Kerr modes with frequency doubling on an infinite decorated chain of three sites per cell

The a are boson annihilation operators, with no limit on the numbers n = a†a. H is the sum of h over all shifts of the site numbers by multiples of 3. Enclose the ground-state energy per cell, e₀, for
  (a) h = 4a₁†a₁ + 6a₂†a₂ + 6a₃†a₃ + 2a₁†²a₁² + a₂†²a₂² + 3a₃†²a₃² − (6a₁ + 8a₃ + 4a₂†²a₁ + a₅†²a₁ + 4a₃†²a₂ + a₆†²a₂ + a₆†²a₃ + h.c.)
  (b) h = 4a₁†a₁ − 4a₂†a₂ + 4a₃†a₃ + a₁†²a₁² + a₂†²a₂² + a₃†²a₃² − (12a₁ + 3a₂ + 12a₃ + 2a₂†²a₁ + 2a₅†²a₁ + a₃†²a₂ + a₆†²a₂ + 2a₆†²a₃ + h.c.)
  (c) h = −4a₁†a₁ − 4a₂†a₂ − 4a₃†a₃ + 3a₁†²a₁² + 3a₂†²a₂² + 3a₃†²a₃² − (2a₁ + 2a₂ + 3a₃ + 2a₂†²a₁ + 2a₅†²a₁ + 3a₃†²a₂ + 2a₆†²a₂ + 2a₆†²a₃ + h.c.)
  (d) h = −8a₁†a₁ + a₂†a₂ − 4a₃†a₃ + 3a₁†²a₁² + 3a₂†²a₂² + 2a₃†²a₃² − (2a₁ + 4a₂ + 2a₃ + 2a₂†²a₁ + 3a₅†²a₁ + 2a₃†²a₂ + 2a₆†²a₂ + 2a₆†²a₃ + h.c.)

Bounds are rounded outwards (lower ones down, upper ones up). Percentages come from the rounded numbers as printed.

(a) With |A|² = A†A, put each term that changes the n's into a square:
  (2/3)|6a₁ − a₂²|² = 24a₁†a₁ + (2/3)a₂†²a₂² − (4a₂†²a₁ + h.c.)
  (1/6)|6a₁ − a₅²|² = 6a₁†a₁ + (1/6)a₅†²a₅² − (a₅†²a₁ + h.c.)
  2|2a₂ − a₃²|² = 8a₂†a₂ + 2a₃†²a₃² − (4a₃†²a₂ + h.c.)
  (1/2)|2a₂ − a₆²|² = 2a₂†a₂ + (1/2)a₆†²a₆² − (a₆†²a₂ + h.c.)
  (1/2)|2a₃ − a₆²|² = 2a₃†a₃ + (1/2)a₆†²a₆² − (a₆†²a₃ + h.c.)
  2|−3 + a₁|² = 18 + 2a₁†a₁ − (6a₁ + h.c.)
  4|−2 + a₃|² = 16 + 4a₃†a₃ − (8a₃ + h.c.)
Since a†²a² = n(n − 1), what is left, up to shifts, is −34 and a function of each whole number n:
  2n₁(n₁ − 1) − 28n₁ ≥ −112, at n₁ = 7
  (1/6)n₂(n₂ − 1) − 4n₂ ≥ −26, at n₂ = 12
  nothing on site 3
The squares are nonnegative, so adding all this gives e₀ ≥ −172.

For an upper bound, take coherent states with α = (2.6, 3.8, 2.6) in every cell, which replace each a and a† by its α. Then ⟨h⟩ = 4·6.76 + 6·14.44 + 6·6.76 + 2·45.6976 + 208.5136 + 3·45.6976 − 12·2.6 − 16·2.6 − 8·37.544 − 2·37.544 − 8·25.688 − 2·25.688 − 2·17.576 = −149.0304.

Hence −172 ≤ e₀ ≤ −149.0304, a gap of 15% of the trial energy's depth below the vacuum (at 0).

(b) Take
  (1/3)|6a₁ − a₂²|² = 12a₁†a₁ + (1/3)a₂†²a₂² − (2a₂†²a₁ + h.c.)
  (1/3)|6a₁ − a₅²|² = 12a₁†a₁ + (1/3)a₅†²a₅² − (2a₅†²a₁ + h.c.)
  (1/6)|6a₂ − a₃²|² = 6a₂†a₂ + (1/6)a₃†²a₃² − (a₃†²a₂ + h.c.)
  (1/6)|6a₂ − a₆²|² = 6a₂†a₂ + (1/6)a₆†²a₆² − (a₆†²a₂ + h.c.)
  (1/2)|4a₃ − a₆²|² = 8a₃†a₃ + (1/2)a₆†²a₆² − (2a₆†²a₃ + h.c.)
  4|−3 + a₁|² = 36 + 4a₁†a₁ − (12a₁ + h.c.)
  (3/5)|−5 + a₂|² = 15 + (3/5)a₂†a₂ − (3a₂ + h.c.)
  (12/5)|−5 + a₃|² = 60 + (12/5)a₃†a₃ − (12a₃ + h.c.)
What is left, up to shifts, is −111 and
  n₁(n₁ − 1) − 24n₁ ≥ −156, at n₁ = 12
  (1/3)n₂(n₂ − 1) − (83/5)n₂ ≥ −215, at n₂ = 25
  (1/6)n₃(n₃ − 1) − (32/5)n₃ ≥ −194/3, at n₃ = 20
So e₀ ≥ −1640/3 ≥ −546.6667.

For an upper bound, take coherent states with α = (3.5, 4.5, 4.5) in every cell. Then ⟨h⟩ = 4·12.25 − 4·20.25 + 4·20.25 + 150.0625 + 410.0625 + 410.0625 − 24·3.5 − 6·4.5 − 24·4.5 − 4·70.875 − 4·70.875 − 2·91.125 − 2·91.125 − 4·91.125 = −495.8125.

Hence −546.6667 ≤ e₀ ≤ −495.8125, a gap of 10% of the trial energy's depth below the vacuum (at 0).

(c) Take
  (2/3)|3a₁ − a₂²|² = 6a₁†a₁ + (2/3)a₂†²a₂² − (2a₂†²a₁ + h.c.)
  (2/3)|3a₁ − a₅²|² = 6a₁†a₁ + (2/3)a₅†²a₅² − (2a₅†²a₁ + h.c.)
  |3a₂ − a₃²|² = 9a₂†a₂ + a₃†²a₃² − (3a₃†²a₂ + h.c.)
  (2/3)|3a₂ − a₆²|² = 6a₂†a₂ + (2/3)a₆†²a₆² − (2a₆†²a₂ + h.c.)
  (2/3)|3a₃ − a₆²|² = 6a₃†a₃ + (2/3)a₆†²a₆² − (2a₆†²a₃ + h.c.)
  |−2 + a₁|² = 4 + a₁†a₁ − (2a₁ + h.c.)
  |−2 + a₂|² = 4 + a₂†a₂ − (2a₂ + h.c.)
  |−3 + a₃|² = 9 + a₃†a₃ − (3a₃ + h.c.)
What is left, up to shifts, is −17 and
  3n₁(n₁ − 1) − 17n₁ ≥ −33, at n₁ = 3
  (5/3)n₂(n₂ − 1) − 20n₂ ≥ −70, at n₂ = 6
  (2/3)n₃(n₃ − 1) − 11n₃ ≥ −51, at n₃ = 9
So e₀ ≥ −171.

For an upper bound, take coherent states with α = (1.8, 2.4, 2.8) in every cell. Then ⟨h⟩ = −4·3.24 − 4·5.76 − 4·7.84 + 3·10.4976 + 3·33.1776 + 3·61.4656 − 4·1.8 − 4·2.4 − 6·2.8 − 4·10.368 − 4·10.368 − 6·18.816 − 4·18.816 − 4·21.952 = −144.4496.

Hence −171 ≤ e₀ ≤ −144.4496, a gap of 18% of the trial energy's depth below the vacuum (at 0).

(d) Take
  (2/3)|3a₁ − a₂²|² = 6a₁†a₁ + (2/3)a₂†²a₂² − (2a₂†²a₁ + h.c.)
  |3a₁ − a₅²|² = 9a₁†a₁ + a₅†²a₅² − (3a₅†²a₁ + h.c.)
  (1/2)|4a₂ − a₃²|² = 8a₂†a₂ + (1/2)a₃†²a₃² − (2a₃†²a₂ + h.c.)
  (1/2)|4a₂ − a₆²|² = 8a₂†a₂ + (1/2)a₆†²a₆² − (2a₆†²a₂ + h.c.)
  (1/2)|4a₃ − a₆²|² = 8a₃†a₃ + (1/2)a₆†²a₆² − (2a₆†²a₃ + h.c.)
  |−2 + a₁|² = 4 + a₁†a₁ − (2a₁ + h.c.)
  (4/3)|−3 + a₂|² = 12 + (4/3)a₂†a₂ − (4a₂ + h.c.)
  (1/2)|−4 + a₃|² = 8 + (1/2)a₃†a₃ − (2a₃ + h.c.)
What is left, up to shifts, is −24 and
  3n₁(n₁ − 1) − 24n₁ ≥ −60, at n₁ = 4
  (4/3)n₂(n₂ − 1) − (49/3)n₂ ≥ −175/3, at n₂ = 7
  (1/2)n₃(n₃ − 1) − (25/2)n₃ ≥ −169/2, at n₃ = 13
So e₀ ≥ −1361/6 ≥ −226.8334.

For an upper bound, take coherent states with α = (2, 2.5, 3.5) in every cell. Then ⟨h⟩ = −8·4 + 6.25 − 4·12.25 + 3·16 + 3·39.0625 + 2·150.0625 − 4·2 − 8·2.5 − 4·3.5 − 4·12.5 − 6·12.5 − 4·30.625 − 4·30.625 − 4·42.875 = −192.9375.

Hence −226.8334 ≤ e₀ ≤ −192.9375, a gap of 18% of the trial energy's depth below the vacuum (at 0).